Two strictly correlated electrons in a double dot

In continuous three-dimensional space, the density ρ is a sum of normalized Gaussians ∝ exp(−a|r − R|²) with centres R on the z axis: weight 1.75 with a = 1 at z = 0 and weight 0.25 with a = 0.5 at z = 2.5. At distance d the two electrons repel with 1/d. V is the least mean repulsion of any plan, a joint distribution of their positions with density ρ.

Bounds on V are rounded outwards (lower ones down, upper ones up). Percentages come from the printed numbers.

Let s be the distance from the z axis. Each electron has ⟨z⟩ = 0.312, a variance of 1.25 in z, and ⟨s²⟩ = 1.13. The mean d² is at most 4(1.25 + 1.13), which would need a fixed centre of mass. As 1/d is falling and convex in d², V ≥ 0.324, which misses by 16% of V (in percentages, the best upper bound below stands for V). Independent electrons would repel by 0.704 (uncertified).

Putting them on opposite sides of the axis keeps ρ and maximizes d² = (z − z′)² + (s + s′)², which leaves a transport problem in the half-plane of (z, s). On a mesh, a plan that pairs cells gives an upper bound. A bilinear Kantorovich potential with u(r) + u(r′) ≤ 1/d everywhere gives V ≥ ∫ρu. Both allow for the curvature of 1/d, at most 2/d³, inside the cells, and for the density beyond the mesh.
cells | V ≥ | V ≤ | gap/V | time
18×6 | 0.321 | 0.393 | 19% | 0.1 s
30×10 | 0.3725 | 0.3875 | 3.9% | 0.3 s
48×16 | 0.3817 | 0.3858 | 1.1% | 1 s
72×24 | 0.38369 | 0.38516 | 0.38% | 9 s
108×36 | 0.38434 | 0.38493 | 0.15% | 78 s

Moving the dots, with their shapes fixed (72×24 cells):
centres | V ≥ | V ≤
0, 0.625 | 0.4184 | 0.4201
0, 1.25 | 0.4088 | 0.4105
0, 3.75 | 0.3633 | 0.3648

The rest is uncertified, from the finest mesh. For an electron at a given z, the table has the density per unit length, the mean number to its left, its partner's mean position and distance, u on and off the axis, and half the Hartree potential on the axis, which an independent partner would give. Only the potentials' slopes are comparable.
z | per length | number to the left | partner's z | distance | u, s = 0 | u, s = 0.9 | ½v_H
−1 | 0.36 | 0.14 | 0.9 | 2.4 | 0.230 | 0.172 | 0.77
−0.5 | 0.77 | 0.42 | 1.1 | 2.6 | 0.295 | 0.233 | 0.95
0 | 0.99 | 0.88 | 1.0 | 2.8 | 0.333 | 0.262 | 1.04
0.5 | 0.78 | 1.34 | −0.7 | 2.4 | 0.340 | 0.245 | 0.97
1 | 0.40 | 1.63 | −0.7 | 2.4 | 0.257 | 0.191 | 0.81
1.5 | 0.16 | 1.76 | −0.6 | 2.6 | 0.169 | 0.127 | 0.65
2 | 0.11 | 1.82 | −0.4 | 3.0 | 0.096 | 0.068 | 0.53
2.5 | 0.10 | 1.87 | −0.3 | 3.3 | 0.037 | 0.018 | 0.45
3 | 0.09 | 1.92 | −0.2 | 3.6 | −0.010 | −0.024 | 0.39
3.5 | 0.06 | 1.96 | −0.02 | 3.9 | −0.050 | −0.060 | 0.34

The plan has a correlation coefficient of −0.42 along the axis and −0.71 across it. Its mean d² is 7.38, against the limit of 9.52, and d has mean 2.67 and spread 0.50. With 1.71 electrons below z = 1.25, both lie on one side of it with probability 0.71; the least possible is 0.71, and independence gives 0.75.